Bounds on ground-state correlations in the periodic Anderson model on the diamond lattice at n = 11/6

Spin-½ electrons move on an infinite three-dimensional lattice with sites A and B in each cell. Each site i also has a second orbital, labelled i′. Each cell's bonds, with the far end's cell offset in brackets, are A–B, B–A(1,0,0), B–A(0,1,0), B–A(0,0,1). Each site has four bonds.

  H = −Σ_bonds t T_ij + Σ_sites [U₂ d_i′ + ε′ n_i′ − v T_ii′],

with T_ij = Σ_σ (c†_iσ c_jσ + h.c.), n_i = n_i↑ + n_i↓ and d_i = n_i↑ n_i↓. Here t = 1, U₂ = 4, ε′ = −1 and v = 2. There are n = 11/6 electrons per site, or 11/3 per cell, and e is the ground-state energy per site. What can be proved about ⟨n(A000′)⟩ and ⟨d(A000′)⟩ and about other local means, in any ground state averaged over the translations and point symmetries of H? Sites are named by position, so B100 is site B of cell (1,0,0).

Bounds and proved ranges are rounded outwards (lower ends down, upper ends up). Percentages and ratios come from the printed numbers.

Averaging also over spin rotations changes none of the means bounded here. The state's expectation values (moments) have the given density, and obey four more kinds of constraint. Minimizing and maximizing a mean over all symmetric moments that do so is a semidefinite program, whose dual certifies the range.

Positivity: ⟨O†O⟩ ≥ 0 for every O on one bond, and for all linear combinations of the following. Operators are taken from windows: those of radius 0 and 1, counted in bonds, around the sites A000 B000 hold 2 and 8 sites. The largest supplies c_i; on-site c†cc. That of radius 0 supplies S_i; {n_i, n_i², S_i S_i′, c†_i c_i′}; c_i c_i; c†_i c_j; c_i c_j; ñ_i c_j; S_i c_j; c†_i c_j c_j. Here a pair i, j is a bond; ñ_i = n_i − 1; S is the spin. Adjoints and all spin components are included, and an index may be primed. These involve 936 moments and give e ≥ −4.655.

Energy: a ground state lies below every trial state. Uncorrelated sites, filled at random so as to minimize just the on-site terms, have energy about −3.924. A Hartree–Fock state (local spins up to 0.09 per orbital, a net spin of 0.08 per site) gives e ≤ −4.452. Separate rods holding 5/8 of the bonds, in matrix-product states of bond dimension 50, give e ≤ −4.380. So the moments' energy is held below −4.452.

Stationarity: ⟨[H, O]⟩ = 0 for every number-conserving O. A search among O of low degree gave 36 independent equations with no new moments, raising the bound to −4.650. Of four simple examples, the three most violated without stationarity follow. We write P_ij = c†_i↑ c†_i↓ c_j↓ c_j↑ + h.c., X_ij = Σ_σ (c†_iσ c_jσ + h.c.) n_i,−σ, Y_ij = Σ_σ (c†_iσ c_jσ + h.c.)(n_i,−σ − n_j,−σ)², S_ij = ½ c†_i σ c_j + h.c. (σ being the Pauli matrices) and R_kij = c†_k↑ c†_k↓ (c_i↓ c_j↑ + c_j↓ c_i↑) + h.c.
O = Σ_σ c†_iσ c_jσ − h.c., with i = A000′, j = A000, gives after merging equivalent terms
  −4⟨n(A000)⟩ + 4⟨n(A000′)⟩ − ⟨T(A000,A000′)⟩ + 4⟨X(A000′,A000)⟩ + 4⟨T(A000′,B000)⟩ = 0.
Without stationarity, the moments found at the lowest and highest ⟨n(A000′)⟩ make it −2.72 and 2.97.
O = Σ_σ n_i,−σ c†_iσ c_jσ − h.c., with i = A000, j = A000′, gives after merging equivalent terms
  8⟨d(A000)⟩ − 2⟨n(A000) n(A000′)⟩ + 8⟨S(A000)·S(A000′)⟩ + 4⟨P(A000,A000′)⟩ − ⟨X(A000,A000′)⟩ − 2⟨X(A000′,A000)⟩ + 2⟨Y(A000,A000′)⟩ − 2⟨n(A000) T(A000′,B000)⟩ + 8⟨S(A000)·S(A000′,B000)⟩ + 4⟨R(A000,A000′,B000)⟩ = 0.
Without stationarity, the moments found at the lowest and highest ⟨n(A000′)⟩ make it 1.79 and −1.25.
O = Σ_σ n_i,−σ c†_iσ c_jσ − h.c., with i = A000′, j = A000, gives after merging equivalent terms
  8⟨d(A000′)⟩ − 2⟨n(A000) n(A000′)⟩ + 8⟨S(A000)·S(A000′)⟩ + 4⟨P(A000,A000′)⟩ + 3⟨X(A000′,A000)⟩ + 4⟨X(A000′,B000)⟩ = 0.
Without stationarity, the moments found at the lowest and highest ⟨n(A000′)⟩ make it −0.62 and 1.47.

Stability: the state is a ground state of H − μN for some chemical potential μ, so ⟨O†[H − μN, O]⟩ ≥ 0. This is imposed for linear combinations of one-site operators from the window of radius 0. Since μ is unknown, they have to conserve N. For Hermitian O it is the sum rule ⟨[O, [H, O]]⟩ ≥ 0:
  O = n(A000) gives 2⟨T(A000,A000′)⟩ + 4⟨T(A000,B000)⟩ ≥ 0;
  O = n(A000′) gives 2⟨T(A000,A000′)⟩ ≥ 0;
  O = d(A000) gives 2⟨X(A000,A000′)⟩ + 4⟨X(A000,B000)⟩ ≥ 0.

The table has the proved ranges as constraints are added, and then as some are weakened again.
constraints | ⟨n(A000′)⟩ | ⟨d(A000′)⟩ | seconds
single bonds and energy | 0.357 to 1.274 | 0.000 to 0.421 | 5
positivity and energy | 0.581 to 1.017 | 0.014 to 0.199 | 17
+ stationarity | 0.758 to 0.856 | 0.062 to 0.118 | 14
+ stability | 0.758 to 0.856 | 0.062 to 0.118 | 15
no energy ceiling | 0.680 to 1.031 | 0.045 to 0.459 | 13
no energy ceiling and no stability | 0.483 to 1.410 | 0.000 to 0.598 | 12
For ⟨n(A000′)⟩, stationarity narrows the range by 78%. With no ceiling it is 3.6 times as wide, and there stability cuts 62% of the range. For ⟨d(A000′)⟩, stationarity narrows the range by 70%. With no ceiling it is 7.4 times as wide, and there stability cuts 31% of the range.

With all constraints, the proved ranges are these, beside uncertified values.
mean | bonds apart | proved range | best trial state
⟨n(A000′)⟩ | 0 | 0.758 to 0.856 | 0.778
⟨n(A000)⟩ | 0 | 0.977 to 1.075 | 1.055
⟨d(A000′)⟩ | 0 | 0.062 to 0.118 | 0.143
⟨d(A000)⟩ | 0 | 0.210 to 0.282 | 0.278
⟨T(A000,A000′)⟩ | 0 | 1.279 to 1.680 | 1.645
⟨T(A000,B000)⟩ | 1 | 0.350 to 0.656 | 0.478
⟨T(A000′,B000′)⟩ | 1 | −0.403 to 0.236 | −0.245
⟨S(A000)·S(A000′)⟩ | 0 | −0.357 to −0.209 | −0.254
⟨S(A000′)·S(B000′)⟩ | 1 | −0.209 to 0.102 | 0.004
⟨S(A000)·S(B000)⟩ | 1 | −0.132 to 0.031 | −0.021
⟨n(A000) n(A000′)⟩ | 0 | 0.511 to 0.644 | 0.480
⟨n(A000) n(B000)⟩ | 1 | 0.814 to 1.201 | 1.084
⟨n(A000′) n(B000′)⟩ | 1 | 0.532 to 0.749 | 0.594
⟨P(A000,A000′)⟩ | 0 | 0.169 to 0.293 | 0.335
⟨P(A000,B000)⟩ | 1 | −0.098 to 0.159 | 0.028
⟨P(A000′,B000′)⟩ | 1 | −0.067 to 0.071 | 0.004

The sign of the spin correlation is antiferromagnetic for ⟨S(A000)·S(A000′)⟩, and left open for ⟨S(A000′)·S(B000′)⟩ and ⟨S(A000)·S(B000)⟩. The ranges prove, for instance, ⟨n(A000)⟩ > ⟨n(A000′)⟩, ⟨d(A000)⟩ > ⟨d(A000′)⟩ and ⟨n(A000) n(B000)⟩ > ⟨n(A000′) n(B000′)⟩. The best trial state, which need not be stationary or stable, lies outside the range for ⟨d(A000′)⟩, ⟨n(A000) n(A000′)⟩ and ⟨P(A000,A000′)⟩. The energy itself is known to 38% of the 0.528 gained over the uncorrelated sites: −4.650 ≤ e ≤ −4.452.